Two-dimensional H₂⁺ at a bond length of 1 in an elliptical cavity: a moment bootstrap for the energy, and which identities to add

An electron moves in the xz plane around two fixed nuclei on the z axis: A, of charge 1, at z = −0.5, and B, of charge 1, at z = 0.5. Its distances are a from A and b from B. A hard wall confines it to a + b ≤ 5. E is the ground-state energy. In atomic units, without the constant Coulomb energy between A and B,
  H = −∇²/2 + V, with V = −1/a − 1/b.
A large variational calculation gives E ≈ −3.54227 (computed). The task is to prove a lower bound without a basis set.

The configurations are |a − b| ≤ 1 ≤ a + b ≤ 5. Let c = (a² + b² − 1)/(2ab), the cosine of the angle between the directions to A and B. The lowest state is unique and has no nodes, so it is a function of a and b that is symmetric in a and b. With Δ = ∇²,
  |∇a|² = 1, |∇b|² = 1, ∇a·∇b = c, Δa = 1/a, Δb = 1/b.

Let ψ be the lowest state, ⟨X⟩ the mean of X with weight |ψ|², and g = ∇ ln ψ. For any function f, ⟨f(H − E)⟩ = 0, which after integrating by parts reads
  ⟨f|g|²/2 + f(V − E) − Δf/4⟩ = 0.
For any vector field Y, integrating by parts gives
  ⟨Y·g + div Y/2⟩ = 0,
where div(h∇v) = ∇h·∇v + hΔv. Here Y and ∇f must stay bounded near the charges, have no jumps, and grow at most like a power, so that no boundary term is left. The bootstrap keeps a few of these identities, forgets that they come from a wave function, and allows any probability distribution of the configuration and of g that satisfies them. The bound is the lowest energy of any allowed distribution. An identity that this distribution already satisfies can't improve it alone. One that it violates may not either, if other distributions tie with it. To prove a bound, add the identities with multipliers, so that f and Y become sums. Completing the square in g gives
  ⟨f(V − E) − Δf/4 + div Y/2 − |Y|²/(2f)⟩ ≤ 0, provided that f ≥ 0.
So if the function in these brackets is nowhere negative with E₀ in place of E, then (E − E₀)⟨f⟩ ≥ 0, and E ≥ E₀. “Proved” means that this was verified rigorously for all configurations by Bernstein subdivision. Proved bounds are rounded down, and the gaps and their percentages come from the bounds and E as printed. Limits are for ε → 0⁺, and a vanishing probability can still add to a mean that is large there. The distributions are rounded, so they meet even the kept identities only to within about 3% of their terms.

Each round scans a list of 16 simple identities for single additions, taking each f with its matching Y. It also looks for groups, by adding all the identities up to some degree and, if they gain, dropping the least useful in turn. It sets aside additions that gain too little, are numerically doubtful, or would bring more than 6 new identities or 17 in all. Of the rest it keeps the one with the largest estimate of ln(old gap/new gap)/(n + 1), even if another has a better bound. Here n is the number of identities added, and the gap is to the computed E. Any other additions shown are picked afterwards, and only if their bounds are worse and don't nearly tie. The tests on the distributions also come afterwards, and play no part in the choice.

Start with (1) and (2):
  (1) f = 1: ⟨|g|²⟩/2 − ⟨1/a⟩ − ⟨1/b⟩ − E = 0.
  (2) Y = ∇a + ∇b: ⟨∇a·g⟩ + ⟨∇b·g⟩ + ⟨1/a⟩/2 + ⟨1/b⟩/2 = 0.
With f = 1 and Y = 2∇a + 2∇b, E ≥ −8 is proved, which leaves a gap of 4.5 to the computed E.
The allowed distribution with the lowest energy is about this one (computed), which no wave function has:
  probability 1 at a = 2, b = 1 (on the axis, on the side of B), with g = −2∇a − 2∇b
  probability 15ε at a = 1 + ε, b = ε (at B), with g = −2∇a − 2∇b

Round 1. Some of the candidate identities, tested on this distribution with E = −8:
  (3) Y = a∇b + b∇a: ⟨b∇a·g⟩ + ⟨a∇b·g⟩ + ⟨a/b⟩/2 + ⟨b/a⟩/2 + ⟨c⟩ = 0.
    Here the left side is −4.00 − 8.00 + 8.50 + 0.25 + 1.00 ≈ −2.25.
  (4) Y = a∇a + b∇b: ⟨a∇a·g⟩ + ⟨b∇b·g⟩ + 2 = 0.
    Here the left side is −8.00 − 4.00 + 2.00 ≈ −10.00.
Adding identities to those kept so far would give (computed):
  (3): no gain (meaning under about 1% of what is left to gain)
  (3) and (4): E ≥ −3.8
  (4): E ≥ −5.5
Keep (3) and (4). With f = 1 and Y = (1.24 − 0.8a + 0.84b)∇a + (1.24 + 0.84a − 0.8b)∇b, E ≥ −3.77 is proved, which leaves a gap of 0.23.
The allowed distribution with the lowest energy is about this one (computed), which no wave function has:
  probability 0.937 at a = 1.01, b = 0.19 (on the side of B), with g = −0.592∇a − 1.94∇b
  probability 0.063 at a = 3, b = 2 (at the wall, on the axis, on the side of B), with g = −0.52∇a − 2.16∇b

Round 2. Some of the candidate identities, tested on this distribution with E = −3.77:
  (5) f = a² + b²: ⟨(a² + b²)|g|²⟩/2 − 2 − ⟨a²/b⟩ − ⟨a⟩ − ⟨b²/a⟩ − ⟨b⟩ − E⟨a² + b²⟩ = 0.
    Here the left side is 5.14 − 2.00 − 5.31 − 1.14 − 0.12 − 0.30 + 6.82 ≈ 3.09.
  (6) Y = a²∇a + b²∇b: ⟨a²∇a·g⟩ + ⟨b²∇b·g⟩ + 3⟨a⟩/2 + 3⟨b⟩/2 = 0.
    Here the left side is −2.36 − 0.74 + 1.70 + 0.46 ≈ −0.94.
  (7) Y = a²∇b + b²∇a: ⟨b²∇a·g⟩ + ⟨a²∇b·g⟩ + ⟨a²/b⟩/2 + ⟨b²/a⟩/2 + ⟨ac⟩ + ⟨bc⟩ = 0.
    Here the left side is −0.70 − 3.46 + 2.66 + 0.06 + 0.33 + 0.15 ≈ −0.96.
  (8) f = a + b: ⟨(a + b)|g|²⟩/2 − ⟨1/a⟩/4 − ⟨1/b⟩/4 − 2 − ⟨a/b⟩ − ⟨b/a⟩ − E⟨a + b⟩ = 0.
    Here the left side is 3.63 − 0.24 − 1.24 − 2.00 − 5.08 − 0.22 + 5.43 ≈ 0.28.
  (9) Y = a²b∇a + ab²∇b: ⟨a²b∇a·g⟩ + ⟨ab²∇b·g⟩ + 3⟨ab⟩ + ⟨a²c⟩/2 + ⟨b²c⟩/2 = 0.
    Here the left side is −3.20 − 2.10 + 1.67 + 0.35 + 0.13 ≈ −3.15.
Adding identities to those kept so far would give (computed):
  (5), (6) and (7): E ≥ −3.649
  (8): E ≥ −3.756
  (9): E ≥ −3.732
Keep (5), (6) and (7). Leaving one of them out would give, for example (computed):
  (5) and (6) alone: E ≥ −3.712
  (5) and (7) alone: E ≥ −3.654
With f = 1 + 0.56a² + 0.56b² and Y = (1.141 − 0.033a + 0.68b + 0.1a² + 1.3b²)∇a + (1.141 + 0.68a − 0.033b + 1.3a² + 0.1b²)∇b, E ≥ −3.651 is proved, which leaves a gap of 0.11.
The allowed distribution with the lowest energy is about this one (computed), which no wave function has:
  probability 0.558 at a = 0.95, b = 0.21 (on the side of B), with g = −0.915∇a − 1.93∇b
  probability 0.26 at a = 1.44, b = 0.54 (on the side of B), with g = −0.881∇a − 2.08∇b
  probability 0.097 at a = 0.92, b = 0.08 (between A and B, on the side of B), with g = −0.851∇a − 1.94∇b
  probability 0.085 at a = 0.96, b = 0.23 (on the side of B), with g = −0.923∇a − 1.93∇b
  probability 0.46ε at a = 1 + ε, b = ε (at B), with g = −0.774∇a − 2∇b

Round 3. Some of the candidate identities, tested on this distribution with E = −3.651:
  (10) f = ab: ⟨ab|g|²⟩/2 − ⟨a/b⟩/4 − ⟨b/a⟩/4 − ⟨a⟩ − ⟨b⟩ − ⟨c⟩/2 − E⟨ab⟩ = 0.
    Here the left side is 1.11 − 1.29 − 0.06 − 1.08 − 0.28 − 0.03 + 1.24 ≈ −0.39.
  (11) Y = a³∇a + b³∇b: ⟨a³∇a·g⟩ + ⟨b³∇b·g⟩ + 2⟨a²⟩ + 2⟨b²⟩ = 0.
    Here the left side is −2.39 − 0.13 + 2.41 + 0.21 ≈ 0.10.
  (12) Y = ab∇a + ab∇b: ⟨ab∇a·g⟩ + ⟨ab∇b·g⟩ + ⟨a⟩ + ⟨b⟩ + ⟨ac⟩/2 + ⟨bc⟩/2 = 0.
    Here the left side is −0.63 − 0.82 + 1.08 + 0.28 + 0.08 + 0.05 ≈ 0.04.
  (13) f = a²b + ab²: ⟨(a²b + ab²)|g|²⟩/2 − ⟨a²/b⟩/4 − ⟨a⟩ − ⟨b²/a⟩/4 − ⟨b⟩ − ⟨a²⟩ − 2⟨ab⟩ − ⟨ac⟩ − ⟨b²⟩ − ⟨bc⟩ − E⟨a²b + ab²⟩ = 0.
    Here the left side is 1.98 − 1.31 − 1.08 − 0.02 − 0.28 − 1.20 − 0.68 − 0.16 − 0.11 − 0.10 + 2.04 ≈ −0.92.
  (14) Y = a²b∇b + ab²∇a: ⟨ab²∇a·g⟩ + ⟨a²b∇b·g⟩ + ⟨a²⟩ + ⟨b²⟩ + 2⟨abc⟩ = 0.
    Here the left side is −0.31 − 1.06 + 1.20 + 0.11 + 0.31 ≈ 0.25.
  (9) as above.
    Here the left side is −0.86 − 0.36 + 1.02 + 0.16 + 0.03 ≈ −0.01.
  (8) as above.
    Here the left side is 3.74 − 0.24 − 1.30 − 2.00 − 5.15 − 0.25 + 4.97 ≈ −0.23.
Adding identities to those kept so far would give (computed):
  (11): E ≥ −3.648
  (10) and (12): E ≥ −3.568
  (9), (13) and (14): E ≥ −3.577
  (8): E ≥ −3.593
Keep (10) and (12). Leaving one of them out would give, for example (computed):
  (10) alone: E ≥ −3.615
  (12) alone: E ≥ −3.645
With f = 1 + 0.256a² − 0.5ab + 0.256b² and Y = (1.1228 − 0.552a + 0.74b + 0.25a² − 0.7ab + 0.4b²)∇a + (1.1228 + 0.74a − 0.552b + 0.4a² − 0.7ab + 0.25b²)∇b, E ≥ −3.569 is proved, which leaves a gap of 0.027.
The allowed distribution with the lowest energy is about this one (computed), which no wave function has:
  probability 0.55 at a = 0.84, b = 0.26 (on the side of B), with g = −0.829∇a − 1.6∇b
  probability 0.3 at a = 1.44, b = 0.72 (on the side of B), with g = −0.752∇a − 1.77∇b
  probability 0.15 at a = 1.08, b = 0.08 (on the axis, on the side of B), with g = −0.652∇a − 1.82∇b

Round 4. Some of the candidate identities, tested on this distribution with E = −3.569:
  (15) Y = a³∇b + b³∇a: ⟨b³∇a·g⟩ + ⟨a³∇b·g⟩ + ⟨a³/b⟩/2 + ⟨b³/a⟩/2 + 3⟨a²c⟩/2 + 3⟨b²c⟩/2 = 0.
    Here the left side is −0.24 − 2.95 + 2.43 + 0.04 + 0.68 + 0.15 ≈ 0.11.
  (11) as above.
    Here the left side is −2.36 − 0.27 + 2.37 + 0.39 ≈ 0.13.
  (14) as above.
    Here the left side is −0.48 − 1.20 + 1.19 + 0.19 + 0.38 ≈ 0.08.
  (9) as above.
    Here the left side is −0.98 − 0.56 + 1.33 + 0.23 + 0.05 ≈ 0.07.
  (8) as above.
    Here the left side is 2.96 − 0.25 − 1.10 − 2.00 − 4.40 − 0.33 + 5.09 ≈ −0.03.
Adding identities to those kept so far would give (computed):
  (9), (11), (14) and (15): E ≥ −3.5617
  (8): no gain
  (15): E ≥ −3.5662
Keep (9), (11), (14) and (15). Leaving one of them out would give, for example (computed):
  (9), (11) and (15) alone: E ≥ −3.5650
  (11), (14) and (15) alone: E ≥ −3.5643
With f = 1 + 0.119a² − 0.24ab + 0.119b² and Y = (1.1242 − 0.709a + 0.944b + 0.087a² − 0.37ab + 0.14b² + 0.1a³ − 0.25a²b + 0.27ab² − 0.09b³)∇a + (1.1242 + 0.944a − 0.709b + 0.14a² − 0.37ab + 0.087b² − 0.09a³ + 0.27a²b − 0.25ab² + 0.1b³)∇b, E ≥ −3.5623 is proved, which leaves a gap of 0.020.
One more round was tried, but did not end in a better proved bound.

With 13 identities, the gap is 0.45% of the first one.